Quantum Max Cut on a tree with 8 vertices

On 8 qubits, hᵢⱼ = (1 − SWAPᵢⱼ)/2 projects on a singlet. Bound the top eigenvalue λ of Σ hᵢⱼ over the 7 edges 1–2, 2–3, 2–7, 3–4, 5–6, 6–7, 7–8.

Bounds are rounded outwards (lower ones down, upper ones up). Percentages come from the printed bounds, and the share of λ that the matching achieves is rounded down.

Any state's score bounds λ from below. A maximum cut, {1,3,5,7} | {2,4,6,8}, takes every edge, and scores 7/2 as a product state. Singlets on the matching 1–2, 3–4, 5–6, 7–8 leave 1/4 on the other edges, and score 4 + 3/4 = 4.75.

From above, a star of d edges has Σh ≤ (d+1)/2, so the positive parts of 2⟨h⟩ − 1 form a fractional matching. Its dual, yᵢ + yⱼ ≥ 1 with y = 1 on {1,3,5,7} (0 elsewhere), gives λ ≤ (7 + 4)/2 = 5.5.

Squares of Hermitian operators are nonnegative, and expand by h² = h and {hᵢⱼ, hᵢₖ} = (hᵢⱼ + hᵢₖ − hⱼₖ)/2. Images are under (1 8)(2 7)(3 6)(4 5).
  (5 − 4h₁₂ − h₂₃ − 2h₂₇)² = 25 − 18h₁₂ − 6h₂₃ − 11h₂₇ − 2h₁₃ − 4h₁₇ − h₃₇, weight 6, 2 images
  (10 − 8h₁₂ − 3(h₂₃ + h₂₇))² = 100 − 72h₁₂ − 34.5(h₂₃ + h₂₇) − 12(h₁₃ + h₁₇) − 4.5h₃₇, weight 8, 2 images
  (8 − 3h₂₃ − 7h₃₄)² = 64 − 28.5h₂₃ − 52.5h₃₄ − 10.5h₂₄, weight 13, 2 images
The weighted sum is ≥ 0, with constant 2×6×25 + 2×8×100 + 2×13×64 = 3564. Dropping non-edges, each coefficient of −h should reach 684:
  1–2, 7–8: 6×18 + 8×72 = 684
  2–3, 6–7: 6×6 + 8×34.5 + 13×28.5 = 682.5, short by 1.5 each
  2–7: 2×6×11 + 2×8×34.5 = 684
  3–4, 5–6: 13×52.5 = 682.5, short by 1.5 each
Since h ≤ 1, λ ≤ (3564 + 6)/684 < 5.2193.

Diagonalization certifies 5.08425 ≤ λ ≤ 5.08426. Measured from the lower end, the stars are 8.2% off and these squares 2.7%. At level k of a hierarchy, a semidefinite program finds the best sum of squares of degree-k polynomials in Paulis or swaps:
  Pauli level 1 (16 moments): λ ≤ 7.0001, 38% off
  swap level 1 (130 moments): λ ≤ 5.0875, 0.064% off
  Pauli level 2 (130 moments): λ ≤ 5.08438, 0.0026% off
  swap level 1 plus products of two edges (188 moments): λ ≤ 5.08426, <0.001% off

Uncertified ⟨h⟩ at swap level 1 (in brackets, the top eigenstate), for one edge of each symmetry class: 0.88 (0.89) on 1–2, 0.49 (0.49) on 2–3, 0.47 (0.47) on 2–7, 0.94 (0.94) on 3–4.

Total spin 4 scores 0. For each lower total spin S, the top eigenvalue, and its bound from swap level 1 with ⟨hS²⟩ = S(S+1)⟨h⟩ imposed:
  S = 3, irrep [7,1], dimension 8 − 1 = 7: x/2 ≈ 2.343, where x⁴ − 8x³ + 18x² − 12x + 2 = 0; bound 2.343
  S = 2, irrep [6,2], dimension 28 − 8 = 20: 3.785; bound 3.883
  S = 1, irrep [5,3], dimension 56 − 28 = 28: 4.561; bound 4.725
  S = 0, irrep [4,4], dimension 70 − 56 = 14: 5.084; bound 5.087
Only S = 0 has a bound reaching λ.

By the printed squares alone, the matching achieves 4.75/5.2193 ≥ 91.0% of λ.